Ising model on the checkerboard lattice, with J₁, J₂, J₃, Y and h

The infinite checkerboard lattice consists of the integer points (x, y) with x + y odd, with metric R² = x² + y². Only symmetries that also keep the grid of points with x and y both even count. Each site has a spin σ = ±1, and H = Σ J σᵢσⱼ + Σ Y σᵢσⱼσₖσₗ − Σ h σᵢ, counting each pair once, with couplings labelled by symmetry class. Y acts on every image of the square (1,0), (0,1), (2,1), (1,2) (1/2 per site).

class | R² | example | pairs per site
1 | 2 | (1,0) to (0,1) | 2
2 | 4 | (−1,0) to (1,0) | 1
3 | 8 | (−1,0) to (1,2) | 2

Bound the ground-state energy per site, E₀, for (J₁, J₂, J₃, Y, h) = (6, 5, 1, 1, 20), (20, 4, 4, 8, 119), (10, 5, 4, 5, 13), (3, 1, 1, 1, 1) and (−8, 4, 3, 3, 3).

With spatial averages M = ⟨σ⟩, C = ⟨σᵢσⱼ⟩ and U = ⟨σᵢσⱼσₖσₗ⟩, the energy per site is E = 2J₁C₁ + J₂C₂ + 2J₃C₃ + (1/2)YU − hM. An inequality that holds in every state of a small cluster can be averaged over all the cluster's symmetry images. That makes it a linear constraint on these moments in any configuration, periodic or not. Below, a, b, c, … are the values on a cluster's sites, in order, and brackets give the classes of their pairs. Each step adds a constraint that the last optimum violates, and minimizes E again. The steps were picked from a wider search, with the final certificate known.

For (6, 5, 1, 1, 20), E = −20M + 12C₁ + 5C₂ + 2C₃ + (1/2)U. Term by term, E ≥ −79/2 at the moments (M, C₁, C₂, C₃, U) = (1, −1, −1, −1, −1).
On the pair a (1,0), b (0,1) [in class 1], L₁ = ⟨(1−a)(1−b)⟩ = 1 − 2M + C₁ ≥ 0. It was −2 at the last optimum; now linear programming gives E ≥ −39/2 at (0, −1, −1, −1, −1).
On the right triangle a (−1,0), b (1,0), c (0,1) [ac, bc in class 1; ab in 2], ⟨(a+b+c)²⟩ = 3 + 4C₁ + 2C₂ ≥ 1, as the sum is odd, so L₂ = 1 + 2C₁ + C₂ ≥ 0. It was −2; now E ≥ −35/2 at (1/2, 0, −1, −1, −1).
On (−1,0), (1,0) [in class 2], L₃ = ⟨(1−a)(1−b)⟩ = 1 − 2M + C₂ ≥ 0. It was −1; now E ≥ −89/6 at (1/3, −1/3, −1/3, −1, −1).
On (−1,0), (1,2) [in class 3], L₄ = ⟨(1−a)(1−b)⟩ = 1 − 2M + C₃ ≥ 0. It was −2/3; now E ≥ −27/2 at (1/3, −1/3, −1/3, −1/3, −1).
On the square a (0,−1), b (−1,0), c (1,0), d (0,1) [ab, ac, bd, cd in 1; ad, bc in 2], ⟨(a+b+c+d−1)²⟩ = 5 − 8M + 8C₁ + 4C₂ ≥ 1, so L₅ = 1 − 2M + 2C₁ + C₂ ≥ 0. It was −2/3; now E ≥ −21/2 at (1/2, 0, 0, 0, −1).
On a (−1,0), b (1,0), c (0,1), d (2,1), e (−1,2), f (1,2), add these lines, whose means follow the arrows:
  −2(a + b + c + e + f) → −10M
  ac + bc + ce + cf → 4C₁
  ab + ef → 2C₂
  af + be → 2C₃
  ae − cd → 0, in a further class 2′, with R² = 4
  bcdf → U
Over 2⁶ states the least sum is −5, so L₆ = 5 − 10M + 4C₁ + 2C₂ + 2C₃ + U ≥ 0. It was −1; now E ≥ −10 at (1/2, 0, 0, 0, 0).
The certificate is E + 10 = (5/2)L₁ + (1/4)L₃ + L₄ + (15/4)L₅ + (1/2)L₆, in which no term is negative. From above, a search of periodic cells suggests σ = −1 only at (3,0), (−2,1), (0,1), (3,2), with periods (4,4), (4,−4) (16-site 2√2×2√2 cell). Per cell 16 of 32, 8 of 16 and 16 of 32 pairs are antiparallel, which matches the optimum, so E₀ = −10.
Relative to the ordering energy (a uniformly random configuration’s energy minus this one’s), 10, the gap went 295%, 95%, 75%, 48%, 35%, 5.0%, 0, and dropping one constraint reopens it to 25% (L₁), 5.0% (L₃), 5.0% (L₄), 25% (L₅) or 5.0% (L₆). For general couplings the multipliers are (h − 2J₂ − 4J₃ − Y)/2 on L₁, (2J₂ + h − 4J₁ − 4J₃ − Y)/4 on L₃, 2J₃ − Y on L₄, (4J₁ + 2J₂ + 4J₃ − 3Y − h)/4 on L₅ and Y/2 on L₆. Varying J₂ alone, the proof holds for 9/2 ≤ J₂ ≤ 15/2. Below 9/2 the structure is beaten by σ = −1 only where y ≡ 0 mod 3 (6-site cell), with moments (1/3, −1/3, 1/3, −1/3, −1/3).

For (20, 4, 4, 8, 119), E = −119M + 40C₁ + 4C₂ + 8C₃ + 4U. With L₁ to L₆, E ≥ −71 at (1, 1, 1, 1, −1).
On the square a (1,0), b (0,1), c (2,1), d (1,2), add:
  −(ab + ac + bd + cd) → −4C₁
  2abcd → 2U
Over 2⁴ states the least sum is −2, so L₇ = 1 − 2C₁ + U ≥ 0. It was −2; now E ≥ −317/5 at (3/5, 1/5, 1/5, 1/5, −3/5).
The certificate is E + 317/5 = (237/5)L₁ + (19/5)L₃ + (39/5)L₄ + (1/10)L₆ + (39/10)L₇. Take σ = −1 only where 2x − y ≡ 0 mod 5 (10-site √5×√5 cell). Per cell 8 of 20, 4 of 10 and 8 of 20 pairs are antiparallel, which matches the optimum, so E₀ = −317/5.
Relative to the ordering energy, 317/5, the gap went 12%, 0, and dropping one constraint reopens it to 62% (L₁), 12% (L₃), 25% (L₄), 0.16% (L₆) or 12% (L₇). The simpler choice of σ = +1 everywhere has moments (1, 1, 1, 1, 1), so the certificate's nonzero term is L₆ = 4, and it lies (1/10)·4 = 2/5 above the lower bound.

For (10, 5, 4, 5, 13), E = −13M + 20C₁ + 5C₂ + 8C₃ + (5/2)U. With L₁ to L₇, E ≥ −51/2 at (0, −1, 1, −1, −1).
On (0,−1), (1,0), (2,1) [ab, bc in 1; ac in 3], (a+b+c)² ≥ 1 gives L₈ = 1 + 2C₁ + C₃ ≥ 0. It was −2; now E ≥ −31/2 at (0, 0, −1, −1, −1).
On a (0,−1), b (2,−1), c (−1,0), d (1,0), e (0,1), f (2,1), g (1,2), add:
  −3(a + c + d + e + f + g) → −18M
  6(df + eg) + 5ce + 3(ac + ad) + 2(bd + de) → 27C₁
  3(ae + cd) + 2bf → 8C₂
  5cg + 3af → 8C₃
  3ag + cf − 2(bc + bg) → 0, in a further class 4, with R² = 10
  3defg → 3U
Over 2⁷ states the least sum is −16, so L₉ = 16 − 18M + 27C₁ + 8C₂ + 8C₃ + 3U ≥ 0. It was −3; now E ≥ −109/8 at (0, 0, −5/8, −1, −1).
On the sites of L₉, add:
  −2(a + b + c + d + e + f) → −12M
  3de + 2(ad + bd + ce) + ac + df − eg → 10C₁
  2(ae + bf + cd) → 6C₂
  2(af + be) + cg → 5C₃
  2ab − 2dg → 0, in class 2′
  bc + cf − (ag + bg) → 0, in class 4
  2defg → 2U
Over 2⁷ states the least sum is −9, so L₁₀ = 9 − 12M + 10C₁ + 6C₂ + 5C₃ + 2U ≥ 0. It was −7/4; now E ≥ −349/26 at (7/39, −7/39, 1/39, −25/39, −1).
On a (−1,−2), b (−2,−1), c (0,−1), d (−1,0), e (1,0), f (0,1), g (2,1), k (1,2), add:
  −(a + b + c + d + e + f + g + k) → −8M
  ac + bd + ce + df + eg + fk → 6C₁
  cf + de → 2C₂
  ae + bf + cg + dk → 4C₃
  abcd + efgk → 2U
Over 2⁸ states the least sum is −6, so L₁₁ = 3 − 4M + 3C₁ + C₂ + 2C₃ + U ≥ 0. It was −20/39; now E ≥ −129/10 at (1/5, −1/5, −1/5, −3/5, −1/5).
The certificate is E + 129/10 = (1/20)L₅ + (41/20)L₈ + (9/20)L₉ + (1/20)L₁₀ + (21/20)L₁₁. Take σ = −1 only at (0,−3), (1,−2), (1,0), (0,1), (2,1), (1,4), (3,4), (0,7), with periods (4,0), (2,10) (20-site cell). Per cell 24 of 40, 12 of 20 and 32 of 40 pairs are antiparallel, which matches the optimum, so E₀ = −129/10.
Relative to the ordering energy, 129/10, the gap went 98%, 20%, 5.6%, 4.1%, 0, and dropping one constraint reopens it to 19% (L₈), 4.7% (L₉), 0.78% (L₁₀) or 4.1% (L₁₁). Dropping just L₅ costs nothing. As M = 1/5 − (23/20)L₅ − (2/5)L₈ + (3/20)L₉ + (1/10)L₁₀ − (13/20)L₁₁, any configuration within ε of E₀ has 1/5 − 23ε ≤ M ≤ 1/5 + 2ε.

For (3, 1, 1, 1, 1), E = −M + 6C₁ + C₂ + 2C₃ + (1/2)U. With L₁ to L₁₁, E ≥ −7/2 at (0, −1, 1, 1, −1).
On the sites of L₇, add:
  ab + ac + bd + cd → 4C₁
  2abcd → 2U
Over 2⁴ states the least sum is −2, so L₁₂ = 1 + 2C₁ + U ≥ 0. It was −2; now E ≥ −253/78 at (−1/39, −3/13, −7/13, −7/13, −7/13).
On a (−1,−2), b (1,−2), c (−2,−1), d (0,−1), e (2,−1), f (−1,0), g (1,0), k (−2,1), l (0,1), m (2,1), o (−1,2), p (1,2), add:
  5(df + dg + fl + gl) + 3(ad + bd + cf + eg + fk + gm + lo + lp) + ac + be + ko + mp → 48C₁
  2(dl + fg) + ab + ck + em + op → 8C₂
  2(ag + bf + cl + dk + dm + el + fp + go) → 16C₃
  al + bl + cg + do + dp + ef + fm + gk − (ae + ak + bc + bm + co + ep + kp + mo) → 0, in class 4
  2(acdf + bdeg + fklo + glmp) → 8U
Over 2¹² states the least sum is −24, so L₁₃ = 3 + 6C₁ + C₂ + 2C₃ + U ≥ 0. It was −7/13; now E ≥ −3 at (5/26, −4/13, 0, −5/13, −5/13).
The certificate is E + 3 = (1/2)L₅ + L₈ + (1/2)L₁₃. Take σ = −1 only at (1,−2), (0,1), (2,1), (3,2), (1,4), with periods (4,0), (2,6) (12-site cell). Per cell 16 of 24, 6 of 12 and 16 of 24 pairs are antiparallel, and the moments are (1/6, −1/3, 0, −1/3, −1/3), so E₀ = −3.
Relative to the ordering energy, 3, the gap went 17%, 8.1%, 0, and dropping one constraint reopens it to 4.6% (L₅), 24% (L₈) or 8.1% (L₁₃). The simpler choice of σ = −1 only where y ≡ 0 mod 3 (6-site cell) has moments (1/3, −1/3, 1/3, −1/3, −1/3), so the certificate's nonzero term is L₁₃ = 1/3, and it lies (1/2)·(1/3) = 1/6 above the lower bound.

For (−8, 4, 3, 3, 3), E = −3M − 16C₁ + 4C₂ + 6C₃ + (3/2)U. With L₁ to L₁₃, E ≥ −49/2 at (0, 1, −1, −1, 1).
On the sites of L₈, (a−b+c)² ≥ 1 gives L₁₄ = 1 − 2C₁ + C₃ ≥ 0. It was −2; now E ≥ −25/2 at (0, 1, −1, 1, 1).
On the sites of L₂, (a+b−c)² ≥ 1 gives L₁₅ = 1 − 2C₁ + C₂ ≥ 0. It was −2; now E ≥ −65/6 at (1/6, 1/6, −2/3, −2/3, −2/3).
On a (−1,0), b (1,0), c (0,1), d (2,1), e (1,2), add:
  2ab → 2C₂
  2ae → 2C₃
  be − cd → 0, in class 2′
  bcde → U
Over 2⁵ states the least sum is −3, so L₁₆ = 3 + 2C₂ + 2C₃ + U ≥ 0. It was −1/3; now E ≥ −107/10 at (1/5, 1/5, −3/5, −3/5, −3/5).
On the sites of L₆, add:
  −(a + b + e + f) → −4M
  ab + ef → 2C₂
  af + be → 2C₃
  ae − cd → 0, in class 2′
  bcdf → U
Over 2⁶ states the least sum is −3, so L₁₇ = 3 − 4M + 2C₂ + 2C₃ + U ≥ 0. It was −4/5; now E ≥ −61/6 at (1/3, 1/3, −1/3, −1/3, −1/3).
On the sites of L₉, add:
  −2(a + b + c + e + f + g) → −12M
  eg − (ce + df) − 2(bd + de) − 3ad − 4ac → −12C₁
  3(ae + cd) + 2bf → 8C₂
  3(af + cg) + 2be → 8C₃
  2ab − 2dg → 0, in class 2′
  2bg − (ag + cf) → 0, in class 4
  3defg → 3U
Over 2⁷ states the least sum is −13, so L₁₈ = 13 − 12M − 12C₁ + 8C₂ + 8C₃ + 3U ≥ 0. It was −4/3; now E ≥ −99/10 at (−1/15, 1/5, −3/5, −3/5, −3/5).
On a cluster of 10 sites, optimized weights (not listed), checked on all 2¹⁰ states, give L₁₉ = 14 − 4M − 24C₁ + 7C₂ + 9C₃ + 2U ≥ 0. It was −4/3; now E ≥ −19/2 at (1/2, 1/2, 0, 0, 0).
The certificate is E + 19/2 = (1/2)L₃ + (1/2)L₇ + (3/2)L₁₄ + (1/2)L₁₉. Take σ = −1 only at (1,0), (0,1), (2,1), (1,2), with periods (4,4), (4,−4) (16-site 2√2×2√2 cell). Per cell 8 of 32, 8 of 16 and 16 of 32 pairs are antiparallel, which matches the optimum, so E₀ = −19/2.
Relative to the ordering energy, 19/2, the gap went 158%, 32%, 14%, 13%, 7.0%, 4.2%, 0, and dropping one constraint reopens it to 11% (L₇), 6.0% (L₁₄) or 4.2% (L₁₉). Dropping just L₃ costs nothing. For general couplings the multipliers are (3h − 2J₁ − 2J₂ − 4J₃ − Y)/4 on L₃, (Y + h − 2J₁ − 2J₂ − 4J₃)/4 on L₇, (9h − 18J₁ − 18J₂ − 20J₃ − 9Y)/8 on L₁₄, (h − 10J₁ − 2J₂ − 20J₃ − 5Y)/8 on L₁₅ and (2J₁ + 2J₂ + 4J₃ + Y − h)/8 on L₁₉. Varying h alone, the proof holds for 3 ≤ h ≤ 7. Above 7 the structure is beaten by σ = +1 everywhere, with moments (1, 1, 1, 1, 1).

The searches whose results were kept took 2 s.